Consistent marginals for a spin-(½, 1) Heisenberg strip with two sites, two triangles and two squares per cell

Each cell n ∈ ℤ has spins aₙ and bₙ of lengths ½ and 1 (ħ = 1), and

H = Σₙ [aₙ·bₙ + 0.5 (aₙ·aₙ₊₁ + aₙ·bₙ₊₁ + bₙ·aₙ₊₂) + bₙ·bₙ₊₂].

Bound the ground-state energy per cell, e, by requiring a cluster's density matrix to look translation invariant.

Gaps and percentages come from the printed, rounded numbers, unless stated otherwise.

On the consecutive sites a₁, b₁, a₂, b₂, a₃, b₃ (written a₁…b₃), sharing each term equally among its copies gives

K = (1/3) (a₁·b₁ + a₂·b₂ + a₃·b₃) + (1/4) (a₁·a₂ + a₂·a₃ + a₁·b₂ + a₂·b₃) + (1/2) b₁·a₃ + b₁·b₃,

whose translates add up to H. The lowest sectors of K begin at −2.661 for total spin ½ (13 multiplets), −2.501 for 3/2 (17) and −1.707 for 5/2 (12). So e ≥ −2.661 (bounds are verified and rounded outwards). Averaged over translations, the true state has the same reduced density matrix (marginal) on a₁…b₂ and a₂…b₃, and minimizing ⟨K⟩ under that condition raises the bound to −2.330. To see what matters, each row below requires one more operator to have the same mean on all its copies in the cluster. Each was picked for its gain and simplicity, from up to 13 tried at that step.

operator | copies' means in the previous optimal density matrix | e ≥ | part of the full gain so far | lost if only this row is dropped (from unrounded values)
aₙ·bₙ | −0.22, −0.62, 0.33 | −2.456 | 62% | 52%
aₙ·bₙ₊₁ | −0.97, 0.06 | −2.362 | 90% | 18%
aₙ·aₙ₊₁ | −0.33, −0.11 | −2.344 | 96% | 4%
(aₙ·bₙ)(aₙ₊₁·bₙ₊₁) | −0.06, 0.12 | −2.341 | 97% | under 0.1%
bₙ·aₙ₊₁ | 0.28, −0.12 | −2.339 | 97% | 1%
(aₙ·aₙ₊₁)(bₙ·bₙ₊₁) | −0.02, 0.07 | −2.337 | 98% | 0.7%

The multipliers of these conditions add terms that cancel between translates. Rounded, they give the certificate

K′ = 0.05 a₁·b₁ + 0.1 a₂·b₂ + 0.85 a₃·b₃ + 0.15 a₁·a₂ + 0.35 a₂·a₃ + 0.05 a₁·b₂ + 0.45 a₂·b₃ + 0.5 b₁·a₃ + b₁·b₃ + 0.05 b₁·a₂ − 0.05 b₂·a₃ − 0.05 (a₁·a₂)(b₁·b₂) + 0.05 (a₂·a₃)(b₂·b₃).

The multiplier of (aₙ·bₙ)(aₙ₊₁·bₙ₊₁) rounds to zero. The lowest sectors of K′ begin at −2.346 for total spin ½, −2.3472 for 3/2 and −2.092 for 5/2. So e ≥ −2.348. The last row's −2.337 uses the multipliers before rounding, and the full −2.330 uses all the conditions, in separate certificates.

Matrix-product states of bond dimension χ give e ≤ −1.565 (χ = 2), −1.769 (χ = 4), −1.826 (χ = 8), −1.844 (χ = 16) and −1.855 (χ = 32). The best product state found has −1.369, so the correlation energy is about 0.486. The table's three lower bounds impose no condition, equal means for the terms of H, and equal marginals. The gap from the third to −1.855 is given relative to the correlation energy.

best cluster tried of each length | states | no condition | terms of H | marginals | gap | time
b₁…b₃ | 108 | −2.727 | −2.375 | −2.375 | 107% | 0.08 s
a₁…b₃ | 216 | −2.661 | −2.344 | −2.330 | 98% | 0.08 s
a₁…a₄ | 432 | −2.862 | −2.343 | −2.329 | 98% | 0.1 s
a₁…b₄ | 1296 | −2.469 | −2.330 | −2.329 | 98% | 0.3 s
b₁…b₅ | 3888 | −2.226 | −1.995 | −1.959 | 21% | 4 s

Hence −1.959 ≤ e ≤ −1.855. The lower bound comes from the marginals on b₁…b₅, by a separate certificate that is not printed. On b₁…b₅, operators outside H close 26% of the gap left at −1.995.

uncertified mean | optimum on 6 spins | on 9 | trial state
aₙ·bₙ | −0.164 | −0.755 | −0.739
aₙ·aₙ₊₁ | −0.400 | −0.036 | −0.034
aₙ·bₙ₊₁ | −0.204 | −0.219 | −0.212
bₙ·aₙ₊₂ | 0.101 | 0.392 | 0.350
bₙ·bₙ₊₂ | −1.914 | −1.272 | −1.169
(aₙ·bₙ)(aₙ₊₁·bₙ₊₁) | −0.014 | 0.598 | 0.569
bₙ·aₙ₊₁ | 0.184 | 0.209 | 0.184
(aₙ·aₙ₊₁)(bₙ·bₙ₊₁) | −0.018 | 0.235 | 0.211

The optimum has entropy 2.85 bits on a₁…b₃ but 4.36 on a₁…b₂, a drop that no translation-invariant state can have. On b₁…b₅ the drop is 0.45 bits.

With coefficient g on O = aₙ·bₙ + bₙ·bₙ₊₂, equal marginals within a₁…b₄ and freshly optimized trial states with χ ≤ 16 give:

g | e ≥ | e ≤ | product state | gap | ⟨O⟩ at the optimum | in the trial state
0.25 | −0.978 | −0.865 | −0.659 | 55% | −1.052 | −0.535
0.5 | −1.326 | −1.079 | −0.833 | 100% | −1.932 | −1.210
1 | −2.329 | −1.844 | −1.369 | 102% | −2.062 | −1.899
1.5 | −3.525 | −2.820 | −2.061 | 93% | −2.477 | −1.977
2 | −4.767 | −3.813 | −2.791 | 93% | −2.489 | −1.992